Two unequal rooms joined by two doors

The hard box 0 < x < 14, 0 < y < 6 has a thin hard wall at x = 8, open for 0 < y < 2 and 4 < y < 5. Bound the lowest levels of the continuum −∇².

Bounds, including those on the lowest level's shift, are rounded outwards (lower ones down, upper ones up). Gaps, percentages and the shift come from the printed numbers.

Without the wall, the first levels are 29π²/882 = 0.3245 and 85π²/1764 = 0.4756. With the doors shut, the first is 25π²/576 = 0.4283682. At energy E, the mode sin qy with q = mπ/6 has κ = √(q² − E), and with unit value at the wall and zero at both ends, its slope drops there by D = κ(coth 8κ + coth 6κ).

Weinstein's method lowers the levels by relaxing ψ = 0 on the wall to the single condition ∫gψ dy = 0. Take g = 12 on (2, 2.25), 6 on (2.25, 3.75), 10 on (3.75, 4), 7 on (5, 5.25) and 1 on (5.25, 6), so that G = ∫g sin qy dy = [12 cos(2q) − 6 cos(9q/4) + 4 cos(15q/4) − 10 cos(4q) + 7 cos(5q) − 6 cos(21q/4) − cos(6q)]/q. At E = 0.423:

m | κ | D | G | G²/D ≤
1 | 0.3858035i | −7.342 | 14.619 | −29.10
2 | 0.82075 | 1.642 | −1.269 | 0.99
3 | 1.430 | 2.860 | −6.026 | 12.70
4 | 1.991 | 3.982 | −2.626 | 1.74
5 | 2.536 | 5.072 | 2.493 | 1.23
6 | 3.0735 | 6.147 | −1.010 | 0.17
7 | 3.607 | 7.214 | 4.460 | 2.76
8 | 4.138 | 8.276 | 0.597 | 0.05
9 | 4.6673 | 9.335 | −4.821 | 2.49
10 | 5.195 | 10.39 | 0.827 | 0.07

The later terms add at most 3.16, for a total of at most −3.74. A negative total means that the constraint removes the one level below E, so λ₁ ≥ 0.423. From above, let ψ solve −∇²ψ = Eψ in each room. Across the doors it is piecewise linear, with 0 at the ends and 5 at 1, 6 at 1.5 and 4 at 4.5. Its transform is F = [3 sin(q) + 14 sin(3q/2) − 12 sin(2q) − 8 sin(4q) + 16 sin(9q/2) − 8 sin(5q)]/q². At E = 0.425:

m | κ | D | F | F²D ≤
1 | 0.388387i | −11.623 | 5.0799 | −299.9
2 | 0.8195 | 1.639 | 3.704 | 22.5
3 | 1.429 | 2.858 | 6.571 | 123.5
4 | 1.9903 | 3.981 | 2.961 | 35.0
5 | 2.5355 | 5.071 | −0.933 | 4.5
6 | 3.073 | 6.146 | 0.203 | 0.3
7 | 3.60675 | 7.2135 | −2.6824 | 52.0
8 | 4.1377 | 8.275 | −0.740 | 4.6
9 | 4.667 | 9.334 | 1.1804 | 13.1
10 | 5.195 | 10.39 | −0.294 | 0.9

The later terms add at most 40.3, for a total of at most −3.2. This has the sign of ∫|∇ψ|² − Eψ², so λ₁ ≤ 0.425. With several functions of each kind the sums become matrices, whose negative eigenvalues count the levels. The first row below starts afresh, with a constant g on each piece of wall and a single hat function in each door, and later rows subdivide these, most finely near the wall's tips.

functions g, ψ | λ₁ | λ₂ | λ₃ | λ₄ | λ₁'s gap/shift | time
2, 2 | 0.4228 to 0.4256 | 0.5363 to 0.5419 | 0.867 to 0.880 | 1.179 to 1.241 | 65% | 0.1 s
9, 6 | 0.42373 to 0.42449 | 0.5380 to 0.5397 | 0.8717 to 0.8747 | 1.232 to 1.236 | 18% | 0.1 s
16, 13 | 0.42398 to 0.42418 | 0.5385 to 0.5390 | 0.8727 to 0.8735 | 1.233 to 1.235 | 4.7% | 0.1 s
33, 30 | 0.424064 to 0.424081 | 0.5387 to 0.5388 | 0.8730 to 0.8731 | 1.233 to 1.234 | 0.40% | 0.3 s

The shift of λ₁ from the shut room is 0.004287 to 0.004305, and the table divides by the first. That is 4.1% of what removing the wall would give, with 50% of it open.